A four-state model of the double occupancy of C3 in triplet m-xylylene, bounded by hand

m-Xylylene, C₈H₈, is the planar ring C(CH₂)–CH–C(CH₂)–CH–CH–CH, numbered 1 to 6 in that order, with C7 on C1 and C8 on C3. The ring atoms lie on a circle in the yz plane, with z pointing from its centre to C2 and numbers increasing from +z towards +y, and outside bonds are radial (120° angles within substituents). Its bonds, and their symmetric copies, are C1–C2 = 1.42, C3–C4 = 1.43, C4–C5 = 1.39, C1–C7 = 1.41 and C–H = 1.09 Å. Take the Coulomb Hamiltonian Ĥ of 8 π electrons (48 more are frozen) in 8 orbitals: π₁² π₂² π₃² π₄¹ π₅¹ of Hartree–Fock (ROHF) in cc-pVDZ, and the 3 virtual π combinations closest to the STO-3G space. A is the double occupancy of C3, n↑n↓ in its atomic π orbital, averaged over its C₂v images. Atomic orbitals are the valence STO-3G functions, projected on the active orbitals and Löwdin-orthogonalized.

Keep only the ROHF determinant Φ and the normalized parts π₂ → π₇ of ĤΦ, π₁ → π₈ of AΦ and π₃² → π₆² of ĤΦ. In that order, rounding defines a finite model. With rows separated by semicolons, the energy above Φ's, in 0.01 Eh, is
H = [0, 6, 0, 7; 6, 45, 0, 0; 0, 0, 75, 0; 7, 0, 0, 75],
and A = 0.2312 + 0.001B, with
B = [0, 0, 123, 5; 0, −51, 0, 0; 123, 0, 36, 0; 5, 0, 0, 7].
Enclose ⟨B⟩ in the lowest eigenvector ψ of H, whose eigenvalue is E₀. Bounds are rounded outwards.

The bounds on s² and 2sΔ, and the second proof's energy U, are rounded up before they are used. Widths and the percentage come from the printed numbers.

Without its first row and column, H has Gershgorin discs that start at 45, 75 and 75. By interlacing, its second eigenvalue is at least β = 45. The discs of B give −128 ≤ B ≤ 159. A trial vector with mean energy U and variance σ² is within an angle of ψ whose sine s obeys s² ≤ σ²/(σ² + (β − U)²). If B has mean b and variance Δ² in it, splitting ψ along and across it gives b − 2sΔ − s²(b + 128) ≤ ⟨B⟩ ≤ b + 2sΔ + s²(159 − b).

Φ itself has U = b = 0, σ² = 6² + 7² = 85 and Δ² = 123² + 5² = 15154. So s² ≤ 85/(85 + 45²) ≈ 0.0403, 2sΔ ≤ 49.5, and ⟨B⟩ lies in [−55, 56].

First-order perturbation theory gives (1, −6/45, 0/75, −7/75), and 20 times that rounds to v = (20, −3, 0, −2). Then v·v = 413, Hv = (−32, −15, 0, −10) and Bv = (−10, 153, 2460, 86), so U = −575/413 ≈ −1.39225, σ² = 1349/413 − U² ≈ 1.3280, b = −831/413 ≈ −2.012 and Δ² = 6082505/413 − b² ≈ 14720. So s² ≤ 1.3280/(1.3280 + 46.392²) ≈ 0.000617, 2sΔ ≤ 6.03, and ⟨B⟩ lies in [−9, 5].

Correcting each entry but the first by its residual over H_ii − U gives (20, −3 + 19.2/46.4, 0/76.4, −2 + 12.8/76.4), and 5 times that rounds to v = (100, −13, 0, −9). Then v·v = 10250, Hv = (−141, 15, 0, 25) and Bv = (−45, 663, 12300, 437), so U = −14520/10250 ≈ −1.4165854, σ² = 20731/10250 − U² ≈ 0.015822, b = −17052/10250 ≈ −1.664 and Δ² = 151922563/10250 − b² ≈ 14820. So s² ≤ 0.015822/(0.015822 + 46.417²) ≈ 7.35×10⁻⁶, 2sΔ ≤ 0.661, and ⟨B⟩ lies in [−2.4, −1.0].

A second proof needs no gap. If H + λB − L is positive, its mean in ψ gives λ⟨B⟩ ≥ L − E₀ ≥ L − U, with U = −1.41658 from the last v. Each L is just under the lowest eigenvalue of H + λB, found numerically, at the best of 12 round λ of each sign. For λ = 0.001 and L = −1.41867 that matrix is [1.41867, 6, 0.123, 7.005; 6, 46.36767, 0, 0; 0.123, 0, 76.45467, 0; 7.005, 0, 0, 76.42567]. Eliminating from the last row up, exactly but shown rounded, leaves [0.776608, 6, 0.123; 6, 46.36767, 0; 0.123, 0, 76.45467], then [0.77641, 6; 6, 46.36767], and finally 0.77641 − 6²/46.36767 ≈ 7×10⁻⁶. All pivots are positive, so ⟨B⟩ ≥ (−1.41867 + 1.41658)/0.001 = −2.09.

For λ = −0.001 and L = −1.41534 that matrix is [1.41534, 6, −0.123, 6.995; 6, 46.46634, 0, 0; −0.123, 0, 76.37934, 0; 6.995, 0, 0, 76.40834]. Eliminating from the last row up, exactly but shown rounded, leaves [0.774965, 6, −0.123; 6, 46.46634, 0; −0.123, 0, 76.37934], then [0.774766, 6; 6, 46.46634], and finally 0.774766 − 6²/46.46634 ≈ 1×10⁻⁵. All pivots are positive, so ⟨B⟩ ≤ (−1.41534 + 1.41658)/(−0.001) = −1.24.

The second proof's interval is 1.6 times narrower than the first proof's best. Together they put ⟨B⟩ in [−2.09, −1.24], and this model's ⟨A⟩ in [0.22911, 0.22996]. Diagonalization (uncertified) gives E₀ = −1.41680, a second eigenvalue of 45.8 against β = 45, and ⟨B⟩ = −1.668, of whose size the width is 51%. With all ³B₂ states of these orbitals, ⟨A⟩ would be 0.1774; the bounds cover neither the truncation nor the rounding.